Certifying the spin gap of a C₁₁H₁₁ radical with one heptagon in the Pariser–Parr–Pople model

The molecule is C₁₁H₁₁, with the SMILES [CH2]C=C1C=CC=CC(C=C)=C1. Its 11 carbons, numbered in that order, have one π orbital each, and the 11 bonds are 1–2–…–10, 3–11 and 8–11. The Hamiltonian is H = −t Σ hᵢⱼ + U Σ nᵢ↑nᵢ↓ + Σ Vᵢⱼ(nᵢ − 1)(nⱼ − 1), where hᵢⱼ = Σσ (c†ᵢσ cⱼσ + h.c.) hops along a bond. Here t = 2.4 eV and U = 11.26 eV. The geometry is idealized as flat, with bonds of 1.4 Å, regular rings, radial bonds from the rings and 120° angles in the chains; 1–2–3–11 and 11–8–9–10 are trans. The last sum has each pair of atoms once. At r Å apart, Vᵢⱼ is Ohno's form U/√(1 + (Ur/14.4)²) rounded to 0.01 eV, which at the shortest distances gives 7.59 eV at 1.40 Å, 5.35 eV at 2.37 Å and 5.25 eV at 2.425 Å.

For 11 π electrons in this finite lattice model, E(S) is the lowest energy with total spin S. Which spin lies lowest, and by how much?

Bounds are rounded outwards (lower ones down, upper ones up). Gaps and percentages come from the rounded numbers.

The Hückel levels are −5.292, −4.038, −3.472, −1.994, −1.869, 0.683, 1.031, 2.129, 3.143, 4.606 and 5.073 eV, so 11 free electrons leave an open shell, with one in the orbital at 0.683 eV. Atom by atom, the frontier orbital is (0.42, −0.12, −0.39, 0.23, 0.32, −0.32, −0.23, 0.39, 0.12, −0.42, 0) at 0.683 eV. The odd ring on atoms 3, 4, 5, 6, 7, 8 and 11 puts the graph outside Lieb's theorem. The table has the first four of the six possible spins.

S | multiplets | free electrons | E(S) ≤ (Lanczos vector)
1/2 | 104,544 | −32.65 | −23.048
3/2 | 81,675 | −29.75 | −20.626
5/2 | 24,200 | −25.62 | −17.888
7/2 | 2,904 | −19.01 | −13.095

The trial states suggest Δ = E(3/2) − E(1/2) ≈ 2.422 eV, but a positive lower bound on Δ needs a lower bound on E(3/2) above −23.048 eV. We minimize ⟨H⟩ over moments for which ⟨A†B⟩ is a positive semidefinite matrix, and verify the dual solution in interval arithmetic. The sector enters as ⟨A†Z⟩ = 0 for Z = Σnᵢ − 11 and the total Sᶻ − S and S⁺, which annihilate a multiplet's top state. Moments are averaged over the symmetry (1↔10, 2↔9, 3↔8, 4↔7, 5↔6). Rung 0 draws A and B from 1, cᵢσ, nᵢ, nᵢ↑nᵢ↓, cᵢ↑cᵢ↓ and the spins Sᵢ, and each later rung adds a family, all together with adjoints, spin-rotated images and i ↔ j.

rung | added | moments | seconds | E(1/2) ≥ | E(3/2) ≥ | Δ ≥ | Δ ≤
0 | – | 393 and 393 | 0.6 | −32.512 | −29.587 | −6.539 | 11.886
1 | nᵢ↓cᵢ↑ on the 11 atoms | 563 and 563 | 0.9 | −27.622 | −25.437 | −2.389 | 6.996
2 | c†ᵢσ cⱼσ′ and cᵢσ cⱼσ′ on the 11 bonds | 1513 and 1513 | 12 | −24.730 | −22.409 | 0.639 | 4.104
3 | Sᶻᵢcⱼ↑ + S⁻ᵢcⱼ↓ on the 11 bonds | 2087 and 2087 | 20 | −24.365 | −22.093 | 0.955 | 3.739
4 | nᵢcⱼ↑ on the 11 bonds | 3022 and 3022 | 45 | −24.099 | −21.801 | 1.247 | 3.473
5 | c†ⱼ↓cᵢ↑cᵢ↓ on the 11 bonds | 4280 and 4280 | 94 | −24.001 | −21.713 | 1.335 | 3.375

Rung 2 is the first to prove Δ > 0, and the last bracket is 84% as wide as the expected gap. For the other spins, rung 2 without the condition on S⁺ gives E(S) ≥ −19.103 eV for all S ≥ 5/2. So the ground state is a doublet, and these bounds put every other spin at least 1.335 eV higher. The differences of each rung's two lower bounds, 2.185, 2.321, 2.272, 2.298 and 2.288 eV from rung 1 on, are only estimates. At rung 3, a rotation-invariant mixture with only ⟨S²⟩ ≥ 15/4 has 948 moments and gives E(3/2) ≥ −24.354 eV, a loss of 2.261 eV. Keeping Sᶻ = 3/2 but dropping the condition on S⁺ gives −22.096 eV, a loss of 0.003 eV.

Some uncertified moments at rung 5, beside the symmetry-averaged trial states', are:

moment | S = 1/2, optimum | S = 1/2, trial | S = 3/2, optimum | S = 3/2, trial
⟨Sᶻ₁⟩ | 0.074 | 0.120 | 0.226 | 0.254
⟨Sᶻ₂⟩ | −0.014 | −0.046 | 0.067 | 0.064
⟨Sᶻ₃⟩ | 0.059 | 0.139 | 0.073 | 0.067
⟨Sᶻ₄⟩ | 0.051 | −0.005 | 0.161 | 0.098
⟨Sᶻ₅⟩ | 0.051 | 0.073 | 0.106 | 0.095
⟨Sᶻ₁₁⟩ | 0.057 | −0.061 | 0.235 | 0.345
⟨h₁₂⟩ | 1.627 | 1.647 | 1.202 | 1.146
⟨h₂₃⟩ | 0.841 | 0.830 | 1.035 | 1.111
⟨h₃₄⟩ | 1.033 | 0.832 | 0.997 | 1.045
⟨h₃,₁₁⟩ | 1.113 | 1.170 | 0.924 | 0.714
⟨h₄₅⟩ | 1.272 | 1.525 | 1.079 | 1.191
⟨h₅₆⟩ | 1.103 | 0.820 | 1.171 | 1.077
electrons per orbital at −1.869 | 1.872 | 1.882 | 1.456 | 1.218
electrons per orbital at 0.683 | 0.693 | 0.969 | 0.860 | 0.840
electrons per orbital at 1.031 | 0.463 | 0.123 | 0.840 | 0.881
electrons per orbital at 2.129 | 0.090 | 0.098 | 0.312 | 0.317
electrons per orbital at 3.143 | 0.064 | 0.090 | 0.104 | 0.116

For the plain Hubbard model on the same graph, in units of t, the first rungs give these lower bounds on Δ.

model | E(1/2) ≤ | E(3/2) ≤ | difference | rung 1 | rung 2 | rung 3
Hubbard, U = 1t | −11.088 | −10.057 | 1.031 | 0.722 | 0.776 | 0.879
Hubbard, U = 2t | −9.013 | −8.143 | 0.870 | 0.197 | 0.321 | 0.539
Hubbard, U = 4t | −6.141 | −5.538 | 0.603 | −0.433 | −0.242 | 0.124